Two-electron density-matrix bounds for 2-pyrone (C₅H₄O₂) with C1–O1 at 1.4 Å, (8e, 8o)

The model geometry is planar Cs, with these bond lengths in Å: C1–O1 1.20; C1–C2 1.45; C1–O2 1.39; C2–C3 1.35; C3–C4 1.42; C4–C5 1.35; C5–O2 1.33; C2–H1 1.08; C3–H2 1.08; C4–H3 1.08; C5–H4 1.08. Angles: C4–C3–C2 120°, C1–C2–C3 121°, C5–C4–C3 118°, O1–C1–C2 126°, H2–C3–C2 121°, H1–C2–C3 123°, H3–C4–C3 121°, H4–C5–C4 124°. From there C1–O1 is set to 1.4 Å, the pieces moving rigidly. H is the Coulomb Hamiltonian of 8 electrons in the 8 natural orbitals of a ¹A′ CASSCF/6-31G solution, with 21 inner orbitals (20 a′, 1 a″) kept full. This finite model is defined by its integrals in double precision, and its lower bounds say nothing about the continuum.

Orbitals (Cs labels; main atomic weights):
1 (a′): σ(C1–O1); O1 2p 61%, C1 2p 26%
2 (a″): π(C–C); C3 2p 32%, C4 2p 28%, C2 2p 21%
3 (a″): π(C–O, C–C); O1 2p 31%, C1 2p 28%, C5 2p 18%
4 (a″): mixed π; O1 2p 34%, C3/C5 2p 29%, C2 2p 23%
5 (a″): π*(C–O, C–C); C3 2p 28%, C5 2p 18%, C2 2p 18%
6 (a″): π*(C–O, C–C); C1 2p 29%, C4 2p 24%, C5 2p 21%
7 (a″): π*(C–C); C3 2p 25%, C2 2p 22%, C4 2p 20%
8 (a′): σ*(C1–O1); O1 2p 34%, C1 2p 29%, C1 2s 23%

The determinant Φ with occupations |22220000⟩ lies at −341.1677 hartree. E is H's lowest singlet eigenvalue, in millihartree (mEh) from there, and −E will be called the correlation energy. How closely does each positivity condition bound E, and what does it forbid?

Energy bounds are rounded outwards (lower ones down, upper ones up). The gaps and percentages that follow come from the printed numbers, and are rounded down where marked ≥.

⟨H⟩ is linear in the one- and two-electron density matrices (the moments), so its minimum under conditions that every state obeys is a lower bound, here certified in interval arithmetic. The minimizing moments are called the optimum. With annihilators a, occupations n = a†a and their total N, ⟨B†B⟩ ≥ 0 for any linear combination B of monomials aa (D), a†a† (Q) or a†a (G). For aaa (T1) or a†aa (T2), the three-electron terms cancel in ⟨B†B + BB†⟩ ≥ 0. The moments are spin-invariant, and obey the sum rules ⟨X(N − 8)⟩ = ⟨XS_z⟩ = 0 for X = 1 or a†a. So the 8 electrons form 10 singlet and 18 triplet pairs, as do the 8 holes. The 616 distinct moments fill blocks of these sizes.
operators | A′ | A″
D, Q, spin 0 | 24 | 12
D, Q, spin 1 | 16 | 12
G, spin 0 | 40 | 24
G, spin 1 | 40 | 24
T1, spin 1/2 | 74 | 94
T1, spin 3/2 | 30 | 26
T2, spin 1/2 | 224 | 288
T2, spin 3/2 | 104 | 120

H couples Φ by V = 98 mEh to a function with occupations |22111100⟩ that lies Δ = 813 above it, so those two alone reach about Δ/2 − √(V² + Δ²/4) = −12. Full CI (924 ¹A′ functions) gives a state Ψ with the leading weights |22220000⟩ 0.848, |22111100⟩ 0.023, |22202000⟩ 0.022, |21211010⟩ 0.016, |02220002⟩ 0.0083, |22020200⟩ 0.0066 and occupations 1.958, 1.936, 1.916, 1.868, 0.130, 0.096, 0.054, 0.042. Ψ proves E ≤ −154.752 and is numerically exact, so a lower bound's gap to that is its own slack. Among cheaper upper bounds, CISD (87 functions) gives −138.6, CISDT (299 functions) gives −140.5 and CISDTQ (625 functions) gives −153.99.

In the ladder, Pauli caps each spin orbital at one electron. An eigenvalue is the least value of a condition's mean square over B with coefficients of norm 1, and the last column has those below −10⁻⁵ of the next two conditions, at each optimum.
conditions | E ≥ | gap | gap over −E | seconds | eigenvalues
D | −4818 | 4663.248 | 3013% | 0.2 | Q −3.0, G −12
D+Pauli | −3957 | 3802.248 | 2457% | 0.3 | Q −1.0, G −6.0
DQ | −1390 | 1235.248 | 798% | 0.3 | G −3.0, T1 −0.50
DG | −171.70 | 16.948 | 11% | 0.5 | Q −0.026, T1 −0.029
DQG | −167.78 | 13.028 | 8.4% | 0.6 | T1 −0.015, T2 −0.025
DQG+T1 | −158.61 | 3.858 | 2.5% | 1.2 | T2 −0.0042
DQG+T2 | −155.494 | 0.742 | 0.48% | 7.4 | T1 −0.00004
DQG+T1+T2 | −155.490 | 0.738 | 0.48% | 8.7 | –

D alone lets orbital 1 [σ(C1–O1)] hold 3.64 electrons, and Pauli closes 18% of the D gap.

The D+Pauli optimum violates Q, for example on orbital 1 [σ(C1–O1)]. For B = a†₁↑a†₁↓, B†B = (1−n₁↑)(1−n₁↓) = 1 − n₁↑ − n₁↓ + n₁↑n₁↓ has the mean 0.011 in Ψ, but −0.827 in that optimum. In all, Q closes 68% of the D+Pauli gap. Imposing this inequality alone gives E ≥ −3555, or 16% of the gain from Q.

The DQ optimum violates G, for example on orbitals 1 [σ(C1–O1)], 2 [π(C–C)] and 3 [π(C–O, C–C)]. Take B₁ = a†₃↑a₁↓ and B₂ = a†₂↑a₁↓.
rounded mean of | Ψ | DQ
B₁†B₁ = n₁↓(1−n₃↑) = n₁↓ − n₁↓n₃↑ | 0.037 | −0.189
B₂†B₂ = n₁↓(1−n₂↑) = n₁↓ − n₁↓n₂↑ | 0.031 | −0.205
B₁†B₂ = −n₁↓a†₂↑a₃↑ | −0.002 | 0.696
The last column's −0.205 for B₂ is already impossible, and the cross term makes it worse. For B = B₁ − B₂, ⟨B†B⟩ = −0.189 − 0.205 − 2×0.696 = −1.786, against 0.072 in Ψ. In all, G closes 99% of the DQ gap. Imposing this 2×2 block alone gains next to nothing. All of G on these 3 orbitals gains next to nothing.

The DG optimum violates Q, for example on orbitals 3 [π(C–O, C–C)], 4 [mixed π] and 5, 6 [π*(C–O, C–C)]. Take B₁ = a†₆↑a†₆↓, B₂ = a†₅↑a†₅↓, B₃ = a†₄↑a†₄↓ and B₄ = a†₃↑a†₃↓.
rounded mean of | Ψ | DG
B₁†B₁ = (1−n₆↑)(1−n₆↓) = 1 − n₆↑ − n₆↓ + n₆↑n₆↓ | 0.9256 | 0.9265
B₂†B₂ = (1−n₅↑)(1−n₅↓) = 1 − n₅↑ − n₅↓ + n₅↑n₅↓ | 0.9053 | 0.9078
B₃†B₃ = (1−n₄↑)(1−n₄↓) = 1 − n₄↑ − n₄↓ + n₄↑n₄↓ | 0.0346 | 0.0479
B₄†B₄ = (1−n₃↑)(1−n₃↓) = 1 − n₃↑ − n₃↓ + n₃↑n₃↓ | 0.0161 | 0.0347
B₁†B₂ = a₆↓a₆↑a†₅↑a†₅↓ = a†₅↑a†₅↓a₆↓a₆↑ | 0.0172 | 0.0286
B₁†B₃ = a₆↓a₆↑a†₄↑a†₄↓ = a†₄↑a†₄↓a₆↓a₆↑ | −0.0805 | −0.1024
B₁†B₄ = a₆↓a₆↑a†₃↑a†₃↓ = a†₃↑a†₃↓a₆↓a₆↑ | −0.0857 | −0.1006
B₂†B₃ = a₅↓a₅↑a†₄↑a†₄↓ = a†₄↑a†₄↓a₅↓a₅↑ | −0.1459 | −0.1632
B₂†B₄ = a₅↓a₅↑a†₃↑a†₃↓ = a†₃↑a†₃↓a₅↓a₅↑ | −0.0592 | −0.0833
B₃†B₄ = a₄↓a₄↑a†₃↑a†₃↓ = a†₃↑a†₃↓a₄↓a₄↑ | 0.0164 | 0.0075
For B = B₁ + B₂ + 5B₃ + 4B₄, the last column gives ⟨B†B⟩ = 0.9265 + 0.9078 + 25×0.0479 + 16×0.0347 + 2×0.0286 − 10×0.1024 − 8×0.1006 − 10×0.1632 − 8×0.0833 + 40×0.0075 = −0.1830, against 0.2207 in Ψ. In all, Q closes 23% of the DG gap. Imposing this 4×4 block alone gains next to nothing. All of Q on these 4 orbitals gives E ≥ −171.58, or 3.1% of the gain from Q.

The DQG optimum violates T1, for example on orbitals 1 [σ(C1–O1)], 3 [π(C–O, C–C)] and 8 [σ*(C1–O1)]. Take B₁ = a₈↓a₃↑a₁↑ and B₂ = a₈↑a₃↓a₁↑ (braces are anticommutators).
rounded mean of | Ψ | DQG
{B₁†, B₁} = n₁↑n₃↑n₈↓ + (1−n₁↑)(1−n₃↑)(1−n₈↓) = 1 − n₁↑ − n₃↑ − n₈↓ + n₁↑n₃↑ + n₁↑n₈↓ + n₃↑n₈↓ | 0.0072 | 0.0042
{B₂†, B₂} = n₁↑n₃↓n₈↑ + (1−n₁↑)(1−n₃↓)(1−n₈↑) | 0.0016 | 0.0008
{B₁†, B₂} = [n₁↑ + (1−n₁↑)]a†₃↑a†₈↓a₈↑a₃↓ = a†₃↑a†₈↓a₈↑a₃↓ | 0.0017 | 0.0047
In the last column the cross term's size exceeds the Cauchy–Schwarz limit √(0.0042×0.0008) = 0.0018. For B = B₁ − B₂, ⟨B†B + BB†⟩ = 0.0042 + 0.0008 − 2×0.0047 = −0.0044, against 0.0054 in Ψ. In all, T1 closes 70% of the DQG gap. Imposing this 2×2 block alone gains next to nothing. All of T1 on these 3 orbitals gives E ≥ −167.74, or 0.4% of the gain from T1.

The DQG optimum violates T2, for example on orbitals 1 [σ(C1–O1)], 7 [π*(C–C)] and 8 [σ*(C1–O1)]. Take B₁ = a†₇↓a₈↑a₁↓ and B₂ = a†₇↑a₈↑a₁↑.
rounded mean of | Ψ | DQG
{B₁†, B₁} = n₁↓(1−n₇↓)n₈↑ + (1−n₁↓)n₇↓(1−n₈↑) = n₇↓ − n₁↓n₇↓ + n₁↓n₈↑ − n₇↓n₈↑ | 0.0092 | 0.0051
{B₂†, B₂} = n₁↑(1−n₇↑)n₈↑ + (1−n₁↑)n₇↑(1−n₈↑) | 0.0015 | 0.0003
{B₁†, B₂} = −[n₈↑ + (1−n₈↑)]a†₁↓a†₇↑a₇↓a₁↑ = −a†₁↓a†₇↑a₇↓a₁↑ | −0.0004 | −0.0048
In the last column the cross term's size exceeds the Cauchy–Schwarz limit √(0.0051×0.0003) = 0.0012. For B = B₁ + B₂, ⟨B†B + BB†⟩ = 0.0051 + 0.0003 − 2×0.0048 = −0.0042, against 0.0099 in Ψ. In all, T2 closes 94% of the DQG gap. Imposing this 2×2 block alone gains next to nothing. All of T2 on these 3 orbitals gains next to nothing.

T2 closes 81% of the DQG+T1 gap. Its eigenvalue −0.0042 at that optimum belongs to B = 0.25 n₆↑a₃↑ − 0.23 a†₃↓a₄↓a₄↑ − 0.20 a†₆↑a₅↑a₄↑ − 0.20 a†₅↑a₆↑a₄↑ + 0.18 a†₆↑a₇↑a₄↑ + …

The optima's moments, here and above, are uncertified. In this selection, n with no arrow counts both spins, and S is an orbital's spin.
rounded mean of | Ψ | DQG+T1+T2 | DQG+T1 | DQG | DQ
n₁ | 1.958 | 1.956 | 1.955 | 1.953 | 1.000
n₂ | 1.936 | 1.936 | 1.934 | 1.929 | 1.000
n₃ | 1.916 | 1.916 | 1.914 | 1.909 | 1.000
n₄ | 1.868 | 1.867 | 1.861 | 1.847 | 1.000
n₅ | 0.130 | 0.131 | 0.136 | 0.149 | 1.000
n₆ | 0.096 | 0.097 | 0.101 | 0.105 | 1.000
n₇ | 0.054 | 0.054 | 0.054 | 0.061 | 1.000
n₈ | 0.042 | 0.044 | 0.046 | 0.047 | 1.000
a†₅↑a†₅↓a₄↓a₄↑ | −0.146 | −0.147 | −0.146 | −0.165 | 0.628
a†₈↑a†₈↓a₁↓a₁↑ | −0.099 | −0.102 | −0.102 | −0.105 | 0.000
a†₆↑a†₆↓a₃↓a₃↑ | −0.086 | −0.086 | −0.083 | −0.099 | 0.043
S₃·S₄ | −0.021 | −0.021 | −0.018 | −0.011 | −0.172
S₅·S₆ | −0.019 | −0.019 | −0.017 | −0.009 | −0.301

So −155.490 ≤ E ≤ −154.752. CISD provably holds at least 138.6/167.78 ≥ 82.6% of the correlation energy by DQG, and 138.6/155.490 ≥ 89.1% by DQG+T1+T2.